A band-filling lower bound for the infinite-U Hubbard model on the square lattice with diagonal bonds at n = 4/5

Spin-½ electrons move on an infinite two-dimensional lattice, and the operators c are projected so that no site is doubly occupied. The bond vectors, in the lattice basis, are of two types:
  α (sides): (1,0), (0,1), with t = −1
  β (diagonals): (1,1), (1,−1), with t = −0.5
Each site has eight bonds.

  H = −Σ_bonds t T_ij,

with T_ij = Σ_σ (c†_iσ c_jσ + h.c.) and n_i = n_i↑ + n_i↓. There are n = 4/5 electrons per site, and e is the ground-state energy per site. How well does Pauli's principle for the projected operators bound e?

Bounds are rounded outwards (lower ones down, upper ones up), and a tiny safety margin can shift even round values. Gaps and percentages come from the printed numbers.

All sites are equivalent, so a ground state averaged over lattice symmetries and spin rotations has ⟨n_iσ⟩ = 2/5. The projected operators obey {c_iσ, c†_jσ} = δ_ij (1 − n_i,−σ), so a level ε of the hopping matrix holds at most 3/5 of an electron of each spin. For any μ,
  e ≥ 0.8μ + 2 avg f(ε), with f = min(0, τ) and τ = (3/5)(ε − μ),
where avg is the mean over the levels.

The band is ε = 2 cos k₁ + 2 cos k₂ + cos(k₁ + k₂) + cos(k₁ − k₂). Let w sum the products of t over the walks of j steps from the origin to each site. By j:
    1: −1 on (−1,0), (0,−1), (0,1), (1,0); −0.5 on (−1,−1), (−1,1), (1,−1), (1,1). Σw² = 5.
    2: 5 on (0,0); 2 on 8 sites; 1.5 on 4 sites; 1 on 8 sites; 0.25 on 4 sites. Σw² = 74.25.
    3: −13.5 on 4 sites; −12 on (0,0); −10.125 on 4 sites; −6 on 4 sites; −5.25 on 8 sites; −3 on 4 sites; −2.5 on 4 sites; −1.875 on 8 sites; −0.75 on 8 sites; −0.125 on 4 sites. Σw² = 1741.25.
    4: 74.25 on (0,0); 57 on 4 sites; 51 on 4 sites; 38.5 on 4 sites; 32 on 8 sites; 19 on 4 sites; 15 on 4 sites; 13 on 8 sites; 8 on 8 sites; 4.375 on 4 sites; 3.5 on 8 sites; 3 on 4 sites; 1.75 on 8 sites; 0.5 on 8 sites; 0.0625 on 4 sites. Σw² ≈ 47479.
The moment M_j = avg ε^j is (−1)^j w at the start, and M_2j = Σw². These and longer walks give M_1 = 0, M_2 = 5, M_3 = 12, M_4 = 74.25, M_5 = 330, M_6 = 1741.25, M_7 = 8925 and M_8 ≈ 47479. Numbers marked ≈ are rounded from exact fractions, which the later steps use.

A site's |t| add up to 6, so x = ε/6 lies in [−1, 1], and any polynomial p(x) ≤ f there gives a bound. It suffices that p ≤ 0 and p ≤ τ, which exact root isolation confirms. The mean of x^j is M_j/6^j, shown rounded where it is long.
  μ = 0.8: τ = 0.6ε − 0.48, p = −2.275x² + 2.407x − 0.637, and 0.64 + 2(−0.637 − 2.275 × 5/36) gives e ≥ −1.2660.
  μ = 0.5: τ = 0.6ε − 0.3, p = 1.48x⁴ − 0.331x³ − 2.975x² + 2.281x − 0.456, and 0.4 + 2(−0.456 − 2.975 × 5/36 − 0.331 × 1/18 + 1.48 × 11/192) gives e ≥ −1.2056.
  μ = 0.6: τ = 0.6ε − 0.36, p = −7.602x⁶ + 6.95x⁵ + 5.873x⁴ − 4.014x³ − 3.714x² + 2.702x − 0.431, and 0.48 + 2(−0.431 − 3.714 × 5/36 − 4.014 × 1/18 + 5.873 × 11/192 + 6.95 × 55/1296 − 7.602 × 0.037321) gives e ≥ −1.1643.
For the last, with each entry rounded from its exact value:
ε | τ | f | p
−6 | −3.960 | −3.960 | −11.512
−4.5 | −3.060 | −3.060 | −3.997
−3 | −2.160 | −2.160 | −2.178
−1.5 | −1.260 | −1.260 | −1.262
0 | −0.360 | −0.360 | −0.431
1.5 | 0.540 | 0 | −0.022
3 | 1.440 | 0 | −0.045
4.5 | 2.340 | 0 | −0.033
6 | 3.240 | 0 | −0.236

Upper bounds come from trial states. Uncorrelated sites, filled at random, have energy 0. A Fermi sea with one fixed spin direction on each site (a net spin of 0.40 per site) gives e ≤ −0.7698. Separate strips holding 13/16 of the bonds, in matrix-product states of bond dimension 50, give e ≤ −0.7064. A gap is the distance from a lower bound to −0.7698, relative to the energy 0.7698 gained over the uncorrelated sites.

Higher degrees use longer walks:
highest degree allowed | μ | lower bound | gap | seconds
2 | 0.8 | −1.2660 | 64% | 0.1
4 | 0.5 | −1.2056 | 57% | <0.1
6 | 0.6 | −1.1643 | 51% | <0.1
8 | 0.36 | −1.1303 | 47% | <0.1
12 | 0.3 | −1.1243 | 46% | 0.2
16 | 0.38 | −1.1157 | 45% | 0.2
24 | 0.37 | −1.1115 | 44% | 0.3

Without the projection, the degree-24 bound on the free band is −1.4881, a gap of 93%. The table's last row closes 52% of that.

Anderson's bound instead spreads one cell of H − μN over equivalent terms of an operator h on the sites 00 01 02 10 11 12, numbered from 1, and takes its lowest level over all particle numbers. Sites are named by position, so 10 is the site at (1,0). The best weights, at μ = 1.46, round to
  h = 1.71(T_12 + T_23 + T_45 + T_56)/4 + 0.11(T_14 + T_36)/2 + 0.18 T_25 + (T_15 + T_24 + T_26 + T_35)/4 − 0.23(n_1 + n_3 + n_4 + n_6)/4 − 1.23(n_2 + n_5)/2.
With 0, 1, 2, … electrons the lowest levels are about 0.00, −1.20, −2.16, −2.224, −2.221, −2.223, −1.46. The proved minimum gives e ≥ −2.2243 + 1.46 × 0.8 = −1.0563. A separate certificate, not shown, has less rounded coefficients, and its own minimum over all particle numbers gives −1.0552.
Below, n varies, and new upper bounds are from mean-field states.
n | no projection | degree 24 | cluster | upper bound
1/8 | −0.2592 | −0.2586 | −0.2501 | −0.2489
1/4 | −0.5061 | −0.5034 | −0.5001 | −0.4885
1/2 | −0.9833 | −0.9612 | −1.0001 | −0.8601
3/4 | −1.4151 | −1.1611 | −1.1153 | −0.8533
4/5 | −1.4881 | −1.1115 | −1.0552 | −0.7698
7/8 | −1.5890 | −0.9169 | −0.7501 | −0.5718
The cluster beats the degree-24 bound at n = 1/8, 1/4, 3/4, 4/5 and 7/8.

Result: −1.0552 ≤ e ≤ −0.7698, a gap of 37%. The lower bound comes from the separate certificate for the cluster.